Making a bootstrap see the offset charge of a loop of three Josephson junctions

Superconducting islands 1 and 2 and the ground, 0, are joined by the junctions 1–0 (area 0.75), 1–2 (area 0.75, two pairs at a time) and 2–0. A junction of the default area, 1, has capacitance C and Josephson energy 0.5, in units of e²/2C. H = 4(n − g)ᵀc⁻¹(n − g) + V, where c is the capacitance matrix in units of C, nⱼ = −i ∂/∂φⱼ counts Cooper pairs, with no cut-off, the offset charges are g = (0.5, 0), and
  V = −0.375 cos φ₁ − 0.5 cos φ₂ − 0.375 cos(2φ₁ − 2φ₂).
Bound the ground energy E₀.

Bounds, including those on the charging energy, ε and the shift, are rounded outwards (lower ones down, upper ones up). Gaps and percentages come from the printed numbers.

Here c = [1.5, −0.75; −0.75, 1.75], so the charging energy at g = 0 is (112n₁² + 96n₁n₂ + 96n₂²)/33. With the offsets it is (112n₁² + 96n₁n₂ + 96n₂² − 112n₁ − 48n₂ + 28)/33. With uⱼ = exp(iφⱼ), n − g has the same commutators as n, so squares alone can't prove more than the ground energy at g = 0. But charges are integers, which makes each of these products P nonnegative:
  n₁(n₁ − 1), n₂(n₂ − 1), (n₁ + n₂)(n₁ + n₂ − 1), (n₁ − n₂)(n₁ − n₂ − 1)

Subtracting
  1.8n₁(n₁ − 1) + 1.1(n₁ + n₂)(n₁ + n₂ − 1)
leaves the charging energy (163n₁² + 234n₁n₂ + 597n₂² − 163n₁ − 117n₂ + 280)/330, which is at least 0.725 for all real n. Its offset can only raise the energy, so E₀ ≥ 0.725 + min ε, where ε is the local energy of any exp F under (163n₁² + 234n₁n₂ + 597n₂²)/330 + V. Take
  F = 0.51 cos φ₁ + 0.19 cos φ₂ + 0.06 cos(2φ₁ − 2φ₂)
  ∂₁F = −0.51 sin φ₁ − 0.12 sin(2φ₁ − 2φ₂)
  ∂₂F = −0.19 sin φ₂ + 0.12 sin(2φ₁ − 2φ₂)
  ε = (−238408 − 270800 cos φ₁ − 343800 cos φ₂ + 141321 cos 2φ₁ + 75582 cos(φ₁ + φ₂) − 75582 cos(φ₁ − φ₂) + 71839 cos 2φ₂ − 72960 cos(2φ₁ − φ₂) − 18768 cos(φ₁ − 2φ₂) + 16600 cos(2φ₁ − 2φ₂) + 18768 cos(3φ₁ − 2φ₂) + 72960 cos(2φ₁ − 3φ₂) + 25248 cos(4φ₁ − 4φ₂))/2200000
A sum of squares proves ε ≥ −0.36, so E₀ ≥ 0.365. On the charge states (0, 0), (0, 1), (1, −1), (1, 0), (1, 1),
  H = [28/33, −0.25, 0, −0.1875, 0; −0.25, 76/33, 0, 0, −0.1875; 0, 0, 76/33, −0.25, 0; −0.1875, 0, −0.25, 28/33, −0.25; 0, −0.1875, 0, −0.25, 172/33],
and the vector (0.96, 0.15, 0.15, 1, 0.06) gives E₀ ≤ 0.616.

Level L imposes ⟨O†O⟩ ≥ 0 on products of up to L of V's exponentials, or up to L − 1 and one charge, and ⟨O†PO⟩ ≥ 0 on products of up to L − 1. The duals are checked exactly. The gap is the distance to the best upper bound, relative to the shift E₀(g) − E₀(0) ≈ 0.664.

L | free moments | lower bound without P | with P | gap | seconds
1 | 23 | −0.17 | 0.368 | 0.34 | 0.04
2 | 138 | −0.0688 | 0.5908 | 0.0077 | 0.9

A trial state with all |nⱼ| ≤ 15 gives E₀ ≤ 0.5959. At g = 0, level 2 with P and a similar trial state put E₀(0) in [−0.06876, −0.06843], so the shift lies in [0.65923, 0.66466].

kept at level 2 (selected cases) | lower bound | part of the full gain
no P | −0.0688 | 0%
only ⟨P⟩ ≥ 0 | 0.5250 | 90.0%
only single islands' P | 0.4998 | 86.2%
only P = n₁(n₁ − 1) | 0.4998 | 86.2%
only P = n₂(n₂ − 1) | −0.0688 | 0%
only P = (n₁ + n₂)(n₁ + n₂ − 1) | 0.3484 | 63.3%
everything | 0.5908 | 100%

The last optimum without P has ⟨n⟩ = g, and its least ⟨P⟩ is ⟨n₁(n₁ − 1)⟩ = −0.24, which no integer charge allows.

As the first offset varies:

g₁ | E₀, from level 2 and a trial state
0 | [−0.06876, −0.06843]
0.1 | [−0.03624, −0.03578]
0.2 | [0.06107, 0.06168]
0.3 | [0.22075, 0.22155]
0.4 | [0.4319, 0.4331]